Concavity between exact solutions for a linear rotor in an axial field

(a) A linear rotor has H = L² + V with V = −(11/2) cos θ − cos²θ, in units of its rotational constant. E₀ is its lowest energy. Enclose E₀ using nearby potentials whose lowest states are known in closed form.
(b) As in (a), with V = −(33/2) cos θ − 9 cos²θ.

Bounds, including those on roots, are rounded outwards (lower ones down, upper ones up). Gaps and percentages come from the rounded numbers as printed.

(a) The ground state has no node, so work among functions of θ alone. Here ∇²ψ = ψ″ + ψ′ cot θ, with weight sin θ. With c = cos θ ∈ [−1, 1], V = −c² − 11c/2.

Let λ be the coefficient of c in V, here −11/2. The lowest level E(λ) is a minimum of linear functions, so it is concave. With φ = e^c,
  Hφ = [(λ + 2)c − 1]φ
  H(cφ) = [(λ + 4)c² + c − 2]φ
  H(c²φ) = [(λ + 6)c³ + 5c² − 4c − 2]φ
  H(c³φ) = [(λ + 8)c⁴ + 11c³ − 6c² − 6c]φ
At λ = −2N − 2, H keeps polynomials of degree N in c, times φ. The N + 1 eigenfunctions so found have at most N nodes in 0 < θ < π, so they are the lowest.

N = 0, λ = −2: E = −1.

N = 1, λ = −4: the matrix [[−1, −2], [−2, 1]] has the characteristic polynomial E² − 5, with lowest root −√5, between −2.2361 and −2.236.

N = 2, λ = −6: the matrix [[−1, −2, −2], [−4, 1, −4], [0, −2, 5]] has the characteristic polynomial E³ − 5E² − 17E + 53, with lowest root between −3.6469 and −3.6468.

N = 3, λ = −8: the matrix [[−1, −2, −2, 0], [−6, 1, −4, −6], [0, −4, 5, −6], [0, 0, −2, 11]] has the characteristic polynomial E⁴ − 16E³ + 14E² + 464E − 863, with lowest root between −5.145 and −5.1449.

The chord from N = 1 to 2 lies under the curve, so E₀ ≥ (1/4)(−2.2361) + (3/4)(−3.6469) ≥ −3.2942. The chord from N = 3 to 2, continued, lies over it: E₀ ≤ (5/4)(−3.6468) − (1/4)(−5.145) ≤ −3.2722. The chord from N = 0 to 1, continued, lies over it: E₀ ≤ (7/4)(−2.236) − (3/4)(−1) ≤ −3.163.

A rough trial state does no better. Take ψ = 1 + 5c/2 + 2c², so that ψ′ = (−4c − 5/2) sin θ. Averaging over the normalized measure, ⟨cⁿ⁺²⟩/⟨cⁿ⟩ = (n + 1)/(n + 3) and odd moments vanish, so ⟨c²⟩ = 1/3, ⟨c⁴⟩ = 1/5 and ⟨c⁶⟩ = 1/7. Then
  norm = ⟨4c⁴ + 10c³ + 41c²/4 + 5c + 1⟩ = 4/5 + 41/12 + 1 = 313/60
  kinetic = ⟨−16c⁴ − 20c³ + 39c²/4 + 20c + 25/4⟩ = −16/5 + 13/4 + 25/4 = 63/10
  potential = ⟨−4c⁶ − 32c⁵ − 261c⁴/4 − 491c³/8 − 57c²/2 − 11c/2⟩ = −4/7 − 261/20 − 19/2 = −3237/140
and E₀ ≤ (63/10 − 3237/140)/(313/60) = −7065/2191 < −3.2245.

So −3.2942 ≤ E₀ ≤ −3.2722, a gap of 0.68% of the zero-point energy (3.22). Numerically (uncertified) E₀ ≈ −3.28407. On the same scale the lower bound misses it by 0.31%, and the upper bounds −3.2722, −3.1630 and −3.2245 by 0.37%, 3.8% and 1.9%.

(b) With c = cos θ ∈ [−1, 1], V = −9c² − 33c/2.

Let λ be the coefficient of c in V, here −33/2. With φ = e^(3c),
  Hφ = [(λ + 6)c − 9]φ
  H(cφ) = [(λ + 12)c² − 7c − 6]φ
  H(c²φ) = [(λ + 18)c³ − 3c² − 12c − 2]φ
  H(c³φ) = [(λ + 24)c⁴ + 3c³ − 18c² − 6c]φ
At λ = −6N − 6, H keeps polynomials of degree N in c, times φ.

N = 0, λ = −6: E = −9.

N = 1, λ = −12: the matrix [[−9, −6], [−6, −7]] has the characteristic polynomial E² + 16E + 27, with lowest root −8 − √37, between −14.0828 and −14.0827.

N = 2, λ = −18: the matrix [[−9, −6, −2], [−12, −7, −12], [0, −6, −3]] has the characteristic polynomial E³ + 19E² − 33E − 531, with lowest root between −19.2834 and −19.2833.

N = 3, λ = −24: the matrix [[−9, −6, −2, 0], [−18, −7, −12, −6], [0, −12, −3, −18], [0, 0, −6, 3]] has the characteristic polynomial E⁴ + 16E³ − 306E² − 1872E + 11745, with lowest root between −24.5626 and −24.5625.

The chord from N = 1 to 2 lies under the curve, so E₀ ≥ (1/4)(−14.0828) + (3/4)(−19.2834) ≥ −17.9833. The chord from N = 3 to 2, continued, lies over it: E₀ ≤ (5/4)(−19.2833) − (1/4)(−24.5626) ≤ −17.9634. The chord from N = 0 to 1, continued, lies over it: E₀ ≤ (7/4)(−14.0827) − (3/4)(−9) ≤ −17.8947.

A rough trial state does no better. Take ψ = 1 + 12c + 14c², so that ψ′ = (−28c − 12) sin θ. Averaging over the normalized measure, ⟨cⁿ⁺²⟩/⟨cⁿ⟩ = (n + 1)/(n + 3) and odd moments vanish, so ⟨c²⟩ = 1/3, ⟨c⁴⟩ = 1/5 and ⟨c⁶⟩ = 1/7. Then
  norm = ⟨196c⁴ + 336c³ + 172c² + 24c + 1⟩ = 196/5 + 172/3 + 1 = 1463/15
  kinetic = ⟨−784c⁴ − 672c³ + 640c² + 672c + 144⟩ = −784/5 + 640/3 + 144 = 3008/15
  potential = ⟨−1764c⁶ − 6258c⁵ − 7092c⁴ − 3054c³ − 405c² − 33c/2⟩ = −252 − 7092/5 − 135 = −9027/5
and E₀ ≤ (3008/15 − 9027/5)/(1463/15) = −181/11 < −16.4545.

So −17.9833 ≤ E₀ ≤ −17.9634, a gap of 0.26% of the zero-point energy (7.53). Numerically (uncertified) E₀ ≈ −17.97473. On the same scale the lower bound misses it by 0.11%, and the upper bounds −17.9634, −17.8947 and −16.4545 by 0.15%, 1.1% and 20%.